Magnetization curves of an Ising model on the triangular lattice, with J₁, J₂, J₃, J₄ and J₆

The infinite triangular lattice consists of the integer points (x, y), with metric R² = x² + xy + y². Each site has a spin σ = ±1, and H = Σ J σᵢσⱼ, counting each pair once, with couplings labelled by symmetry class.

class | R² | example | pairs per site
1 | 1 | (0,0) to (1,0) | 3
2 | 3 | (0,0) to (1,1) | 3
3 | 4 | (0,0) to (2,0) | 3
4 | 7 | (0,0) to (2,1) | 6
6 | 12 | (0,0) to (2,2) | 3

Bound the least energy per site E₀ at each magnetization M from 0 to 1, for (J₁, J₂, J₃, J₄, J₆) = (4, −2, 2, 1, 1), (6, 2, 1, 1, −1) and (3, 1, 1, 1, −1).

With spatial averages M = ⟨σ⟩ and C = ⟨σᵢσⱼ⟩, the energy per site is E = 3J₁C₁ + 3J₂C₂ + 3J₃C₃ + 6J₄C₄ + 3J₆C₆. An inequality that holds in every state of a small cluster can be averaged over all the cluster's symmetry images. That makes it a linear constraint on these moments in any configuration, periodic or not. Below, a, b, c, … are the values on a cluster's sites, in order, and brackets give the classes of their pairs. Coexisting domains of two structures attain the chord between their points (M, E). Kanamori's method proves a chord to be E₀ by writing E minus the chord as a sum of nonnegative terms.

For (4, −2, 2, 1, 1), E = 12C₁ − 6C₂ + 6C₃ + 6C₄ + 3C₆. A search of periodic cells suggests these structures, with moments (M, C₁, C₂, C₃, C₄, C₆):
I: σ = +1 only where x − y ≡ 0 mod 3 (3-site √3×√3 cell); (−1/3, −1/3, 1, −1/3, −1/3, 1); E = −11
II: σ = −1 only where x − y ≡ 0 mod 3 (3-site √3×√3 cell); (1/3, −1/3, 1, −1/3, −1/3, 1); E = −11
III: σ = +1 everywhere; (1, 1, 1, 1, 1, 1); E = 21

On the straight row a (0,0), b (1,1), c (2,2) [ab, bc in class 2; ac in 6], ⟨(a−b+c)²⟩ = 3 − 4C₂ + 2C₆ ≥ 1, as the sum is odd, so L₁ = 1 − 2C₂ + C₆ ≥ 0.
On the equilateral triangle a (3,0), b (0,1), c (1,3) [all pairs in class 4], (a+b+c)² ≥ 1 gives L₂ = 1 + 3C₄ ≥ 0.
On (0,0), (2,0), (0,2) [all pairs in class 3], (a+b+c)² ≥ 1 gives L₃ = 1 + 3C₃ ≥ 0.
On (0,0), (1,0), (0,1) [all pairs in class 1], (a+b+c)² ≥ 1 gives L₄ = 1 + 3C₁ ≥ 0.
Chord I–II is exact, as E + 11 = 3L₁ + 2L₂ + 2L₃ + 4L₄ ≥ 0.
On (0,0), (2,1) [in class 4], L₅ = ⟨(1−a)(1−b)⟩ = 1 − 2M + C₄ ≥ 0.
On (0,0), (2,0) [in class 3], L₆ = ⟨(1−a)(1−b)⟩ = 1 − 2M + C₃ ≥ 0.
On (0,0), (1,0) [in class 1], L₇ = ⟨(1−a)(1−b)⟩ = 1 − 2M + C₁ ≥ 0.
Chord II–III is exact, as E − (48M − 27) = 3L₁ + 6L₅ + 6L₆ + 12L₇ ≥ 0.

So in a field, with energy E − hM, M = 1/3 for 0 < h < 48 and M = 1 for h > 48. A linear program at fixed M also bounds E₀, starting from the range that the one-site moment leaves each term alone (Fréchet's inequalities). The table gives its bound at the M of II as larger clusters are admitted, and the gap there, relative to the 40/3 by which II beats a random arrangement with the same M, which has E = 7/3.

M | 1/3 | gap
each term alone (Fréchet) | −15 | 30%
plus L on ≤ 3 sites | −11 | 0

For (6, 2, 1, 1, −1), E = 18C₁ + 6C₂ + 3C₃ + 6C₄ − 3C₆. The candidates are:
IV: σ = −1 only where y ≡ 0 mod 2 (2-site cell); (0, −1/3, −1/3, 1, −1/3, 1); E = −10
II: M = 1/3, E = −6
V: σ = −1 only at (0,0), with periods (2,0), (0,2) (4-site 2×2 cell); (1/2, 0, 0, 1, 0, 1); E = 0
VI: σ = −1 only at (0,0), (0,2), with periods (2,2), (−2,4) (12-site 2√3×2√3 cell); (2/3, 1/3, 1/3, 2/3, 1/3, 1); E = 9
VII: σ = −1 only at (0,0), with periods (2,2), (−2,4) (12-site 2√3×2√3 cell); (5/6, 2/3, 2/3, 2/3, 2/3, 1); E = 19
III: M = 1, E = 30

On (0,0), (1,0), (2,2) [ab in 1; bc in 4; ac in 6], (b+c−a)² ≥ 1 gives L₈ = 1 − C₁ + C₄ − C₆ ≥ 0.
On a (1,−1), b (2,−1), c (0,0), d (1,0), e (2,0), f (3,0), g (0,1), k (1,1), l (2,1), m (0,2), o (1,2), add these lines, whose means follow the arrows:
  −(b + c + o) − 2(a + f + g + m) − 3(d + e + l) − 4k → −24M
  3(ad + dk + ek + el + kl) + 2(ac + cd + de + dg + ef + fl + gk + km) + ab + bd + be + cg + gm + ko + lo + mo → 39C₁
  2(dl + fk) + ae + ag + bk + ck + dm + eg + eo + lm → 12C₂
  2ak + bl + df + em + gl → 6C₃
  2al + af + am + bm + bo + cl + fg + fm → 9C₄
Over 2¹¹ states the least sum is −14, so L₉ = 14 − 24M + 39C₁ + 12C₂ + 6C₃ + 9C₄ ≥ 0.
Chord IV–II is exact, as E − (12M − 10) = (3/2)L₈ + (1/2)L₉ + (3/2)(1 − C₆) ≥ 0.
On a (0,0), b (1,0), c (2,0), d (0,1), e (1,1) [ab, ad, bc, bd, be, ce, de in 1; ae, cd in 2; ac in 3], ⟨(a+b+c+d+e−2)²⟩ = 9 − 20M + 14C₁ + 4C₂ + 2C₃ ≥ 1, so L₁₀ = 4 − 10M + 7C₁ + 2C₂ + C₃ ≥ 0.
Chord II–V is exact, as E − (36M − 18) = 3L₅ + 3L₈ + 3L₁₀ ≥ 0.
On (0,0), (1,1) [in class 2], L₁₁ = ⟨(1−a)(1−b)⟩ = 1 − 2M + C₂ ≥ 0.
On a (0,−1), b (1,−1), c (0,0), d (1,0), e (2,0), f (0,1), g (1,1), k (2,1), l (−1,2), add:
  −5(a + k) − 10(b + c + d + e + f + g + l) → −80M
  2(bc + bd + cd + cf + de + df + dg + eg + fg + fl) + ab + ac + ek + gk → 24C₁
  2(be + bf + cg + cl + ef + gl) + ad + dk → 14C₂
  2(bg + ce + dl) + af + fk → 8C₃
  2(bl + el) + ae + ag + al + bk + ck + kl → 10C₄
Over 2⁹ states the least sum is −32, so L₁₂ = 16 − 40M + 12C₁ + 7C₂ + 4C₃ + 5C₄ ≥ 0.
Chord V–VI is exact, as E − (54M − 27) = (9/4)L₅ + 9L₇ + (3/4)L₁₁ + (3/4)L₁₂ + 3(1 − C₆) ≥ 0.
On a (0,−1), b (1,−1), c (2,−1), d (3,−1), e (−1,0), f (0,0), g (1,0), k (2,0), l (3,0), m (−1,1), o (0,1), p (1,1), r (2,1), s (−1,2), t (0,2), u (1,2), v (−1,3), w (0,3), add:
  −2(a + d + e + l + v + w) − 16(b + c + m + r + s + u) − 18(f + g + k + o + p + t) → −216M
  2(bc + bf + bg + cg + ck + fg + fm + fo + gk + go + gp + kp + kr + mo + ms + op + os + ot + pr + pt + pu + ru + st + tu) + ab + af + cd + dk + ef + em + kl + lr + sv + tv + tw + uw → 60C₁
  2(bk + bo + cf + cp + fp + fs + gm + gr + gt + ko + ku + mt + ou + ps + rt) + am + be + cl + dr + sw + uv → 36C₂
  2(bm + bp + co + cr + fk + ft + gs + gu + kt + mp + or + su) → 24C₃
  br + bs + bt + cm + ct + cu + fr + fu + km + ks + mu + rs → 12C₄
  −(ar + bv + cw + dm + eu + ls) → −6C₆
Over 2¹⁸ states the least sum is −98, so L₁₃ = 49 − 108M + 30C₁ + 18C₂ + 12C₃ + 6C₄ − 3C₆ ≥ 0.
Chord VI–VII is exact, as E − (60M − 31) = (9/2)L₅ + (21/2)L₇ + (3/2)L₁₁ + (1/4)L₁₃ + (9/4)(1 − C₆) ≥ 0.
Chord VII–III is exact, as E − (66M − 36) = 6L₅ + 3L₆ + 18L₇ + 6L₁₁ + 3(1 − C₆) ≥ 0.
So M = 0 for 0 < h < 12, M = 1/3 for 12 < h < 36, M = 1/2 for 36 < h < 54, M = 2/3 for 54 < h < 60, M = 5/6 for 60 < h < 66 and M = 1 for h > 66. At M = 0 the linear program's bound, with Fréchet's inequalities always kept, drops from −10 to −138/13 without L₈ and −16 without L₉. No other single L matters there.

For (3, 1, 1, 1, −1), E = 9C₁ + 3C₂ + 3C₃ + 6C₄ − 3C₆. The candidates are:
VIII: σ = −1 only where x − y ≡ 0, 1, 3 mod 6 (6-site cell); (0, −1/3, 5/9, −1/3, −1/3, 1); E = −22/3
IX: σ = −1 only at (0,0), (2,0), (0,1), (3,1), (1,2), with periods (2,2), (−2,4) (12-site 2√3×2√3 cell); (1/6, −1/3, 2/3, −1/3, −1/3, 1); E = −7
II: M = 1/3, E = −6
X: σ = −1 only at (0,0), (1,1), (0,3), with periods (2,2), (−2,4) (12-site 2√3×2√3 cell); (1/2, 0, 2/3, 0, 0, 1); E = −1
XI: σ = −1 only where x − y ≡ 0 mod 6 (6-site cell); (2/3, 1/3, 5/9, 1/3, 1/3, 1); E = 14/3
VII: M = 5/6, E = 11
III: M = 1, E = 18

On a (1,−1), b (2,−1), c (0,0), d (1,0), e (2,0), f (3,0), g (−1,1), k (0,1), l (1,1), m (2,1), o (−1,2), p (0,2), r (1,2), s (0,3), add:
  −4(a + b + c + d + e + g + k + l + m + o + p + r) → −48M
  7(be + op) + 4(ab + ac + ad + bd + cd + cg + ck + de + dk + dl + el + em + gk + go + kl + ko + kp + lm + lp + lr + mr + pr) + 3(ef + ps) → 108C₁
  6(bf + os) + 4(ae + ak + bc + bl + cl + co + dg + dm + dp + ek + er + gp + kr + lo + mp) → 72C₂
  4(ag + al + bk + bm + ce + cp + do + dr + ep + gl + km + or) → 48C₃
  4(am + ao + ap + bg + br + cm + cr + eg + gr + mo) + bp + eo − 3(es + fp) → 36C₄
  −6(bs + fo) → −12C₆
  4(ar + gm) − 2bo − 6fs → 0, in a further class 5, with R² = 9
Over 2¹⁴ states the least sum is −36, so L₁₄ = 3 − 4M + 9C₁ + 6C₂ + 4C₃ + 3C₄ − C₆ ≥ 0.
Chord VIII–IX is exact, as E − (2M − 22/3) = (3/2)L₂ + (1/3)L₃ + (3/2)L₄ + (1/2)L₁₄ + (5/2)(1 − C₆) ≥ 0.
Chord IX–II is exact, as E − (6M − 8) = L₂ + (1/2)L₃ + (3/4)L₈ + (1/4)L₉ + (9/4)(1 − C₆) ≥ 0.
On a (0,0), b (1,0), c (2,0), d (0,1), e (1,1), f (2,1) [ab, ad, bc, bd, be, ce, cf, de, ef in 1; ae, bf, cd in 2; ac, df in 3; af in 4], ⟨(a+b+c+d+e+f−3)²⟩ = 15 − 36M + 18C₁ + 6C₂ + 4C₃ + 2C₄ ≥ 1, so L₁₅ = 7 − 18M + 9C₁ + 3C₂ + 2C₃ + C₄ ≥ 0.
Chord II–X is exact, as E − (30M − 16) = 5L₅ + L₆ + L₁₅ + 3(1 − C₆) ≥ 0.
On a (0,0), b (1,0), c (2,0), d (3,0), e (4,0), f (0,1), g (1,1), k (2,1), l (3,1), m (0,2), o (1,2), p (2,2), r (0,3), s (1,3), t (0,4), add:
  −14(b + c + d + f + g + k + l + m + o + p + r + s) → −168M
  2(bc + bf + bg + cd + cg + ck + dk + dl + fg + fm + gk + gm + go + kl + ko + kp + lp + mo + mr + op + or + os + ps + rs) → 48C₁
  3(bm + cf + cl + dp + ms + pr) + 2(bk + co + dg + fo + gp + gr + km + ks + lo) → 36C₂
  2(bd + bo + cm + cp + do + fk + fr + gl + gs + kr + ls + mp) → 24C₃
  2(bl + bp + br + cr + cs + df + dm + ds + fp + fs + lm + lr) → 24C₄
  −2(ap + ct + em) → −6C₆
  2(bs + dr + fl) − (ad + ar + be + es + ft + lt) → 0, in class 5
Over 2¹⁵ states the least sum is −66, so L₁₆ = 11 − 28M + 8C₁ + 6C₂ + 4C₃ + 4C₄ − C₆ ≥ 0.
Chord X–XI is exact, as E − (34M − 18) = 4L₅ + L₆ + 5L₇ + (1/2)L₁₆ + (5/2)(1 − C₆) ≥ 0.
Chord XI–VII is exact, as E − (38M − 62/3) = 5L₅ + L₆ + 4L₇ + (1/6)L₁₃ + (5/2)(1 − C₆) ≥ 0.
Chord VII–III is exact, as E − (42M − 24) = 6L₅ + 3L₆ + 9L₇ + 3L₁₁ + 3(1 − C₆) ≥ 0.
So M = 0 for 0 < h < 2, M = 1/6 for 2 < h < 6, M = 1/3 for 6 < h < 30, M = 1/2 for 30 < h < 34, M = 2/3 for 34 < h < 38, M = 5/6 for 38 < h < 42 and M = 1 for h > 42.

The searches whose results were kept took 3 s.